A Jastrow factor for the transverse-field Ising model on a ring of eight sites

Each site has a spin ½ with Pauli matrices X, Y, Z, and a string is a product of these. Enclose the lowest eigenvalue E₀ of
  (a) H = −Z₁Z₂ − Z₁Z₈ − Z₂Z₃ − Z₃Z₄ − Z₄Z₅ − Z₅Z₆ − Z₆Z₇ − Z₇Z₈ − 4X₁ − 4X₂ − 4X₃ − 4X₄ − 4X₅ − 4X₆ − 4X₇ − 4X₈
  (b) H = −3Z₁Z₂ − 3Z₁Z₈ − 3Z₂Z₃ − 3Z₃Z₄ − 3Z₄Z₅ − 3Z₅Z₆ − 3Z₆Z₇ − 3Z₇Z₈ − 2X₁ − 2X₂ − 2X₃ − 2X₄ − 2X₅ − 2X₆ − 2X₇ − 2X₈

Bounds are rounded outwards (lower ones down, upper ones up). Percentages come from the rounded numbers as printed.

(a) Call a bond broken if its ZZ term is positive, and let ψ be the product of a factor x for each broken bond. No off-diagonal element of H is positive, so the least value of Hψ/ψ is a lower bound (Barta). Flipping a spin multiplies ψ by x for each of its bonds that breaks, and by 1/x for each that heals. Divide the size of each ZZ coupling into shares for its first and second site. Then Hψ/ψ is a sum over sites of a field term, the coefficient of X times those factors, and a bond term, the shares of the broken bonds minus those of the others. Each site can be minimized separately. Take
bond | x | shares of its two sites
1–2 | 7/8 | 1/2, 1/2
1–8 | 7/8 | 1/2, 1/2
2–3 | 7/8 | 1/2, 1/2
3–4 | 7/8 | 1/2, 1/2
4–5 | 7/8 | 1/2, 1/2
5–6 | 7/8 | 1/2, 1/2
6–7 | 7/8 | 1/2, 1/2
7–8 | 7/8 | 1/2, 1/2
Each line names a site's bonds, and gives its field term plus its bond term for every pattern, in binary order with 1 for broken (00, 01, 10, 11 for two bonds):
  sites 1 (1–2, 1–8), 2 (1–2, 2–3), 3 (2–3, 3–4), 4 (3–4, 4–5), 5 (4–5, 5–6), 6 (5–6, 6–7), 7 (6–7, 7–8) and 8 (1–8, 7–8), x = (7/8, 7/8), shares (1/2, 1/2): −49/16 − 1, −4, −4, −256/49 + 1; least −207/49
So E₀ ≥ −207/49 − 207/49 − 207/49 − 207/49 − 207/49 − 207/49 − 207/49 − 207/49 = −1656/49 ≥ −33.7960.

For an upper bound, take the state with X₁ = X₂ = X₃ = X₄ = X₅ = X₆ = X₇ = X₈ = 1. Only products of the fixed strings have nonzero means, so ⟨Z₁Z₂⟩ = ⟨Z₁Z₈⟩ = ⟨Z₂Z₃⟩ = ⟨Z₃Z₄⟩ = ⟨Z₄Z₅⟩ = ⟨Z₅Z₆⟩ = ⟨Z₆Z₇⟩ = ⟨Z₇Z₈⟩ = 0. This gives ⟨H⟩ = −4 − 4 − 4 − 4 − 4 − 4 − 4 − 4 = −32.

Hence −33.7960 ≤ E₀ ≤ −32, a gap of 5.6% of the trial energy's depth below the spectrum's mean (at 0). Numerically (uncertified) E₀ ≈ −32.5020, so the lower bound has 72% of the slack.

(b) Take
bond | x | shares of its two sites
1–2 | 3/5 | 3/2, 3/2
1–8 | 3/5 | 3/2, 3/2
2–3 | 3/5 | 3/2, 3/2
3–4 | 3/5 | 3/2, 3/2
4–5 | 3/5 | 3/2, 3/2
5–6 | 3/5 | 3/2, 3/2
6–7 | 3/5 | 3/2, 3/2
7–8 | 3/5 | 3/2, 3/2
The site terms are
  sites 1 (1–2, 1–8), 2 (1–2, 2–3), 3 (2–3, 3–4), 4 (3–4, 4–5), 5 (4–5, 5–6), 6 (5–6, 6–7), 7 (6–7, 7–8) and 8 (1–8, 7–8), x = (3/5, 3/5), shares (3/2, 3/2): −18/25 − 3, −2, −2, −50/9 + 3; least −93/25
So E₀ ≥ −93/25 − 93/25 − 93/25 − 93/25 − 93/25 − 93/25 − 93/25 − 93/25 = −29.76.

For an upper bound, take these blocks side by side (unnormalized, with Z = 1 on ↑):
  |↑↓⟩ + |↓↑⟩ + 6|↓↓⟩ on sites 1 and 8, with ⟨X₁⟩ = ⟨X₈⟩ = 6/19, ⟨Z₁⟩ = ⟨Z₈⟩ = −18/19, ⟨Z₁Z₈⟩ = 17/19
  |↑↓⟩ + |↓↑⟩ + 6|↓↓⟩ on sites 2 and 3, with ⟨X₂⟩ = ⟨X₃⟩ = 6/19, ⟨Z₂⟩ = ⟨Z₃⟩ = −18/19, ⟨Z₂Z₃⟩ = 17/19
  |↑↓⟩ + |↓↑⟩ + 6|↓↓⟩ on sites 4 and 5, with ⟨X₄⟩ = ⟨X₅⟩ = 6/19, ⟨Z₄⟩ = ⟨Z₅⟩ = −18/19, ⟨Z₄Z₅⟩ = 17/19
  |↑↓⟩ + |↓↑⟩ + 6|↓↓⟩ on sites 6 and 7, with ⟨X₆⟩ = ⟨X₇⟩ = 6/19, ⟨Z₆⟩ = ⟨Z₇⟩ = −18/19, ⟨Z₆Z₇⟩ = 17/19
A term's mean is the product of its parts' means in the blocks. This gives ⟨H⟩ = −3·(−18/19)·(−18/19) − 3·(17/19) − 3·(17/19) − 3·(−18/19)·(−18/19) − 3·(17/19) − 3·(−18/19)·(−18/19) − 3·(17/19) − 3·(−18/19)·(−18/19) − 2·(6/19) − 2·(6/19) − 2·(6/19) − 2·(6/19) − 2·(6/19) − 2·(6/19) − 2·(6/19) − 2·(6/19) = −9588/361 ≤ −26.5595.

Hence −29.76 ≤ E₀ ≤ −26.5595, a gap of 12% of the trial energy's depth below the spectrum's mean (at 0). Numerically E₀ ≈ −26.7700, so the lower bound has 93% of the slack.